Ground-state bootstrap of coupled anharmonic modes

On the whole of ℝ², with ħ = 1, H = ½(p_x² + p_y²) + V and
  V = 0.5x² + x⁴ + 2y² + 0.25y⁴ + 0.25x³ + 0.25x³y.
Bound the ground energy E₀ on both sides.

Bounds, including derived ones, are rounded outwards (lower ones down, upper ones up). Widths, growth factors and percentages come from the printed numbers, and keep two significant digits.

The partial derivatives of V are
  V_x = 4x³ + 0.75x²y + 0.75x² + x
  V_y = 0.25x³ + y³ + 4y
Stationarity, ⟨[H, O]⟩ = 0, gives
  O = xp_x: ⟨p_x²⟩ = 4⟨x⁴⟩ + 0.75⟨x³y⟩ + 0.75⟨x³⟩ + ⟨x²⟩
  O = yp_y: ⟨p_y²⟩ = 0.25⟨x³y⟩ + ⟨y⁴⟩ + 4⟨y²⟩
  O = p_x: 4⟨x³⟩ + 0.75⟨x²y⟩ + 0.75⟨x²⟩ + ⟨x⟩ = 0
  O = p_y: 0.25⟨x³⟩ + ⟨y³⟩ + 4⟨y⟩ = 0
So E₀ = ⟨ε⟩, with ε = 3x⁴ + 0.75x³y + 0.75y⁴ + 0.625x³ + x² + 4y².

Every state has ⟨O†O⟩ ≥ 0, and the ground state also has ⟨O†[H, O]⟩ ≥ 0, as O cannot lower its energy. For O = ∂_x + W, with a polynomial W, these are ⟨P⟩ ≥ 0 and ⟨N⟩ ≥ 0, where
  P = xV_x + W² − W_x, N = ½V_xx − 2WV_x + 0.5|∇W|², and likewise in the other variables.

From below:
  O = ∂_x + 0.06 + 1.5x + 0.02y + 0.03x²: P₁ = 4.0009x⁴ + 0.75x³y + 0.84x³ + 0.0012x²y + 3.2536x² + 0.06xy + 0.0004y² + 0.12x + 0.0024y − 1.4964
  O = ∂_y + 0.02x + 2.1y − 0.02x²: P₂ = 0.0004x⁴ + 0.25x³y + y⁴ − 0.0008x³ − 0.084x²y + 0.0004x² + 0.084xy + 8.41y² − 2.1
  ε − 0.5P₁ − 0.5P₂ = 0.99935x⁴ + 0.25x³y + 0.25y⁴ + 0.2054x³ + 0.0414x²y − 0.627x² − 0.072xy − 0.2052y² − 0.06x − 0.0012y + 1.7982
This equals 1.64 + vᵀGv, where the positive pivots of G's Gaussian elimination show that it is a sum of squares:
  v = (y², xy, x², y, x, 1), G = [0.25, 0, −0.013, 0, −0.0043, −0.105; 0, 0.026, 0.125, 0.0043, 0.0152, −0.0387; −0.013, 0.125, 0.99935, 0.0055, 0.1027, −0.321; 0, 0.0043, 0.0055, 0.0048, 0.0027, −0.0006; −0.0043, 0.0152, 0.1027, 0.0027, 0.015, −0.03; −0.105, −0.0387, −0.321, −0.0006, −0.03, 0.1582], pivots ≈ 0.25, 0.026, 0.40, 0.0035, 0.0034, 0.0066
Hence E₀ ≥ 1.64.

From above:
  O = ∂_x + 2.5x: N₃ = −20x⁴ − 3.75x³y − 3.75x³ + x² + 0.75xy + 0.75x + 3.625
  O = ∂_y + 2.2y: N₄ = −1.1x³y − 4.4y⁴ − 16.1y² + 4.42
  −ε − 0.22N₃ − 0.24N₄ + 0.03V_x = 1.4x⁴ + 0.339x³y + 0.306y⁴ + 0.32x³ + 0.0225x²y − 1.1975x² − 0.165xy − 0.136y² − 0.135x − 1.8583
This equals −2.16 + vᵀGv:
  v = (y², xy, x², x, 1), G = [0.306, 0, −0.03, 0, −0.068; 0, 0.06, 0.1695, 0.01125, −0.0825; −0.03, 0.1695, 1.4, 0.16, −0.61; 0, 0.01125, 0.16, 0.0225, −0.0675; −0.068, −0.0825, −0.61, −0.0675, 0.3017], pivots ≈ 0.31, 0.060, 0.92, 0.0025, 0.012
Hence E₀ ≤ 2.16.

Give weight 1 to x and y and weight 2 to each momentum. Both conditions, for all O up to a total weight, and stationarity, for products of two such O, form a semidefinite program in the moments. Its least and greatest ⟨H⟩ bound E₀, and its duals are checked exactly. The width between the bounds is relative to the zero-point energy, E₀ − min V ≈ 1.84.

constraints | free moments | lower | upper | width | seconds
⟨V⟩ with position moments only | 14 | −0.0001 | none | — | 0.02
weight 2, without ⟨O†[H, O]⟩ ≥ 0 | 11 | 1.66 | none | — | 0.03
weight 2 (8 operators) | 17 | 1.66 | 2.14 | 0.26 | 0.04
weight 3 (16 operators) | 35 | 1.8401 | 1.857 | 0.0092 | 0.1
weight 4 (30 operators) | 52 | 1.8412548 | 1.84146 | 1.1×10⁻⁴ | 0.5
weight 5 (50 operators) | 85 | 1.84125917 | 1.84125935 | 9.8×10⁻⁸ | 3

Trial states give E₀ ≤ 1.84184 (Hartree product) and E₀ ≤ 1.84125918 (44 oscillator states a variable). The bootstrap's upper bound passes the first at weight 4.

With constraints left out at weight 4, each bound's distance from the opposite end of the best interval, [1.84125917, 1.84125918], grows by the factor in brackets:

restriction | lower | upper
momenta appear in no product | 1.8378 (×790) | 2.14 (×1500)
no product of two momenta | 1.841223 (×8.3) | 1.84146 (×1.0)
⟨O†O⟩ only to weight 3 | 1.8401 (×260) | 1.8452 (×20)
no O of weight 4 acts on x | 1.8401 (×260) | 1.856 (×73)
no O of weight 4 acts on y | 1.841231 (×6.4) | 1.84215 (×4.4)

The same constraints bound other means. The further columns are uncertified.

mean of | certified at weight 4 | a loose optimum at weight 2, without ⟨O†[H, O]⟩ ≥ 0 | Hartree product state
x | [−0.04660, −0.04639] | −0.050 | −0.046
y | [0.002004, 0.002009] | 0.0027 | 0.0020
x² | [0.26052, 0.26089] | 0.33 | 0.26
y² | [0.23141, 0.23142] | 0.24 | 0.23
xy | [−0.005271, −0.005262] | −0.0040 | 0 within 10⁻⁴
x⁴ | [0.18793, 0.18810] | 0.12 | 0.19
p_x² | [0.98093, 0.98130] | 0.75 | 0.98

The covariance of x and y is in [−0.005179, −0.005168], so they are anticorrelated. The variance of x is at least 0.258, so the dipole sum rule makes its polarizability at least 4 × 0.258² ≥ 0.266. A Gaussian with variances 0.25 and 0.23, centred at (−0.05, 0), gives E₀ ≤ 1.85126, above the best upper bound by 0.54% of the zero-point energy.